The order of the unnatural-parity 2p 4ℓ levels of the two-electron ion with Z = 2.5

Two electrons move in continuous space around a fixed nucleus of charge 2.5. In atomic units,
H = p₁²/2 + p₂²/2 − 2.5/r₁ − 2.5/r₂ + 1/r₁₂.
Without the repulsion, the second ¹Pᵉ, the third ³Pᵉ, the second ¹D°, the second ³D°, the lowest ¹Fᵉ and the lowest ³Fᵉ levels coincide, in the shell 2p 4ℓ. The superscripts 1 and 3 mean symmetry and antisymmetry in the positions of 1 and 2. Only the levels of parity (−1)^(L+1) are meant (ᵉ is even and ° odd), whose sectors have no s orbitals. In all these sectors the continuum starts at E∞ = −0.78125, the 2p energy of the one-electron ion. Prove in which order the levels lie, by enclosing their binding energies B = E∞ − E.

Bounds and intervals are rounded outwards (lower ends down, upper ends up). So are the percentages, which come from the printed intervals.

First-order perturbation theory, which proves no order, starts from B = 0.19531 and raises the energies by these amounts:
level | direct repulsion | exchange | B
¹Pᵉ | 0.13384 | −0.00590 | 0.06737
³Pᵉ | 0.13384 | 0.00590 | 0.05557
¹D° | 0.14410 | −0.00442 | 0.05563
³D° | 0.14410 | 0.00442 | 0.04679
¹Fᵉ | 0.15079 | −0.00041 | 0.04493
³Fᵉ | 0.15079 | 0.00041 | 0.04411
It suggests the energy order ¹Pᵉ < ¹D° < ³Pᵉ < ³D° < ¹Fᵉ < ³Fᵉ.

A proof needs an upper bound on one level to fall below a lower bound on another. Bazley's projection replaces 1/r₁₂ by the inverse of the matrix of r₁₂ on j hydrogenic states, which by Cauchy–Schwarz lowers every level. It bounds B for each level and for the next one of its sector:
level | j | B ≤ | next level's B ≤ | exponents of r₁, r₂ in its trial function
¹Pᵉ | 10 | 0.0860 | 0.0526 | (1.25, 0.49) (1.4, 1.4)
³Pᵉ | 13 | 0.0808 | 0.0503 | (1.25, 0.49) (1.4, 1.4)
¹D° | 11 | 0.0784 | 0.0490 | (1.25, 0.49) (1.4, 1.4)
³D° | 11 | 0.0747 | 0.0473 | (1.25, 0.49) (1.4, 1.4)
¹Fᵉ | 9 | 0.0729 | 0.0464 | (1.25, 0.49) (1.2, 1.2)
³Fᵉ | 9 | 0.0728 | 0.0463 | (1.25, 0.49) (0.96, 0.96)

With ρ the bound on the next level, Temple's inequality E ≥ ⟨H⟩ − σ²/(ρ − ⟨H⟩) turns a function of small variance σ² into a lower bound, and Lehmann's method picks the best one. Rayleigh–Ritz gives the upper bound. The functions are those exponentials times angular factors and polynomials of degree up to Ω in r₁, r₂, r₁₂. Some exponents were tuned beforehand with dozens of terms, which the times leave out. Brackets give the best interval for B so far, Bazley's bound included. A level is refined, up to Ω = 11 or 380 terms, only while its interval overlaps another's, and otherwise keeps its last one.
Ω = 2 (up to 12 terms, 0.5 s): ¹Pᵉ [0.0831, 0.0860], ³Pᵉ [0.0721, 0.0808], ¹D° [0.0759, 0.0784], ³D° [0.0720, 0.0747], ¹Fᵉ [0.07184, 0.07213], ³Fᵉ [0.07181, 0.07234]. In energy, this puts ¹Pᵉ below ³Pᵉ, ¹D°, ³D°, ¹Fᵉ and ³Fᵉ; ¹D° below ³D°, ¹Fᵉ and ³Fᵉ.
Ω = 3 (up to 29 terms, 0.6 s): ³Pᵉ [0.0775, 0.0808], ¹D° [0.07658, 0.07721], ³D° [0.07288, 0.07352], ¹Fᵉ [0.071879, 0.071903], ³Fᵉ [0.071855, 0.071875]. In energy, this puts ³Pᵉ below ¹D°, ³D°, ¹Fᵉ and ³Fᵉ; ³D° below ¹Fᵉ and ³Fᵉ; ¹Fᵉ below ³Fᵉ.

So the energies obey ¹Pᵉ < ³Pᵉ < ¹D° < ³D° < ¹Fᵉ < ³Fᵉ. Between neighbours whose order is proved, B falls by 2.7 to 9.9% from ¹Pᵉ to ³Pᵉ, 0.37 to 5.3% from ³Pᵉ to ¹D°, 3.9 to 5.7% from ¹D° to ³D°, 1.3 to 2.3% from ³D° to ¹Fᵉ and 0.0055 to 0.067% from ¹Fᵉ to ³Fᵉ. First order misplaces ¹D° below ³Pᵉ. Contrary to Hund's first rule, ¹Pᵉ lies below ³Pᵉ, ¹D° lies below ³D° and ¹Fᵉ lies below ³Fᵉ. Upper bounds on the energies alone would have put ¹D° below ³Pᵉ at Ω = 2.